A dilute three-dimensional Bose gas with four repulsive steps

Spinless bosons fill space, with ħ = mass = 1 and a pair potential v(r) that is 25 up to r = 0.4, 16 up to r = 0.6, 4 up to r = 0.7, 1 up to r = 1 and 0 beyond. We bound the ground-state energy per particle, e, in the thermodynamic limit, at the densities n = 0.00001, n = 0.000002, n = 5×10⁻¹² and n = 5×10⁻¹⁹.

Bounds on e are rounded outwards (lower ones down, upper ones up), and the gaps between them come from the printed numbers. Each k² is rounded down.

Solve ∇²f = vf outwards, with sinh(κr)/r and cosh(κr)/r, κ = √v: κ = 5 gives f′/f = 2.687 at r = 0.4, κ = 4 gives f′/f = 2.548 at r = 0.6, κ = 2 gives f′/f = 1.827 at r = 0.7 and κ = 1 gives f′/f = 0.8203 at r = 1. Matching 1 − a/r gives the scattering length a = 0.8203/1.8203 = 0.4506. Energies marked * are in units of the dilute limit, 2πna. The mean field would give e* ≤ 3.845.

Dyson's lemma. If −∇²f + vf = k²f has f > 0 and f′ ≥ 0 up to R, then integrating along rays in the other particles' Voronoi cells gives H ≥ k²X/2, where X counts the particles with a neighbour within R. The others form a packing, so their share is at most √2/(nR³) (Hales), and e ≥ k²(1 − share)/2.

From above, take such an f with f′(b) just above 0, scaled to 1 from b on. Its product over pairs has e = (n/2)∫g(v − ½∇²ln f) (Jackson–Feenberg). The bracket is nonnegative, and as f ≤ 1 the pair distribution obeys g ≤ f²/(1 − h)², with h = n∫(1 − f²). So e ≤ e₂/(1 − h)², where e₂ = (n/2)∫(f′² + vf²).

Quantity | n = 0.00001 | n = 0.000002 | n = 5×10⁻¹² | n = 5×10⁻¹⁹
na³ | 9.15×10⁻⁷ | 1.83×10⁻⁷ | 4.57×10⁻¹³ | 4.57×10⁻²⁰
R | 66 | 120 | 8800 | 1.9×10⁶
k² | 0.00000476 | 7.87×10⁻⁷ | 1.98×10⁻¹² | 1.97×10⁻¹⁹
packed share | 0.492 | 0.409 | 0.415 | 0.4124
e* ≥ | 0.0427 | 0.0410 | 0.0409 | 0.0408
b | 20 | 40 | 3000 | 600000
h | 0.00458 | 0.00365 | 0.0000510 | 2.04×10⁻⁷
e₂* | 1.0277 | 1.0137 | 1.00018 | 1.0000
e* ≤ | 1.0372 | 1.0212 | 1.0003 | 1.0001

Cells (Lieb–Yngvason). In Neumann cells of side ℓ, keep a share η of the kinetic energy, with gap Δ = ηπ²/(2ℓ²), and turn the rest into UX, with U = (1 − η)k²/2. In the constant state |0⟩ of p particles, let q be the chance that a pair is within R, and q₀ ≤ 1 its value without walls. Then ⟨X⟩ ≥ x = p(q/q₀)(1 − (1 − q₀)^(p−1)), and counting pairs gives ⟨X²⟩/⟨X⟩ ≤ w = min(p, p(p − 1)q[2 + (p − 2)(4q₀ + (p − 3)q)]/x). Since X ≥ X|0⟩⟨0|X/⟨X⟩, the cell's energy Eₚ is at least the smaller root of E² − (Δ + Uw)E + ΔUx, and E₁ = 0. If Eₚ ≥ μp − c up to a p at which Eₚ ≥ μp, superadditivity extends that to all p, and e ≥ μ − c/(nℓ³). The tables show a few p, and their x, w and Eₚ* use unrounded inputs.

n = 0.00001: ℓ = 66, R = 21, k² = 0.000151 and η = 0.32 give Δ* = 12.8, U* = 1.81 and q = 0.09168. Take μ* = 0.4309.
p | 2 | 6 | 10
x | 0.1834 | 2.102 | 4.951
w | 2.000 | 6.000 | 10.00
Eₚ* | 0.2633 | 2.280 | 4.318
Eₚ* − μ*p | −0.5985 | −0.3054 | 0.009
The worst of all p ≤ 10 is p = 2, so e* ≥ 0.4309 − 0.5985/2.87496, which certifies 0.222.

n = 0.000002: ℓ = 120, R = 35, k² = 0.0000322 and η = 0.33 give Δ* = 20.0, U* = 1.91 and q = 0.07310. Take μ* = 0.5156.
p | 2 | 3 | 9 | 14
x | 0.1462 | 0.4158 | 3.699 | 7.483
w | 2.000 | 2.548 | 9.000 | 14.00
Eₚ* | 0.2362 | 0.6545 | 4.287 | 7.221
Eₚ* − μ*p | −0.795 | −0.8923 | −0.3534 | 0.0026
The worst of all p ≤ 14 is p = 3, so e* ≥ 0.5156 − 0.8923/3.456, which certifies 0.257.

n = 5×10⁻¹²: ℓ = 15000, R = 1700, k² = 2.75×10⁻¹⁰ and η = 0.12 give Δ* = 186, U* = 8.55 and q = 0.005350. Take μ* = 1.222.
p | 2 | 8 | 17 | 35 | 52
x | 0.01070 | 0.2942 | 1.390 | 5.765 | 12.23
w | 2.000 | 2.349 | 3.652 | 9.335 | 18.95
Eₚ* | 0.08378 | 2.295 | 10.70 | 40.72 | 69.88
Eₚ* − μ*p | −2.36022 | −7.481 | −10.074 | −2.05 | 6.336
The worst of all p ≤ 52 is p = 17, so e* ≥ 1.222 − 10.074/16.875, which certifies 0.625.

n = 5×10⁻¹⁹: ℓ = 6.2×10⁶, R = 230000, k² = 1.11×10⁻¹⁶ and η = 0.03 give Δ* = 2720, U* = 38.0 and q = 0.0002050. Take μ* = 1.7376.
p | 2 | 59 | 118 | 303 | 488
x | 0.0004101 | 0.6974 | 2.796 | 18.17 | 46.28
w | 2.000 | 2.720 | 4.895 | 21.45 | 53.43
Eₚ* | 0.015169 | 25.782 | 103.17 | 651.69 | 1449.8
Eₚ* − μ*p | −3.460031 | −76.7364 | −101.8668 | 125.1972 | 601.8512
The worst of all p ≤ 488 is p = 118, so e* ≥ 1.7376 − 101.8668/119.164, which certifies 0.882.

Result | n = 0.00001 | n = 0.000002 | n = 5×10⁻¹² | n = 5×10⁻¹⁹
e* ≥, cells reoptimized for Temple's Ux(Δ − Uw)/(Δ − Ux) | 0.191 | 0.227 | 0.615 | 0.881
best gap/upper bound | 79% | 75% | 38% | 12%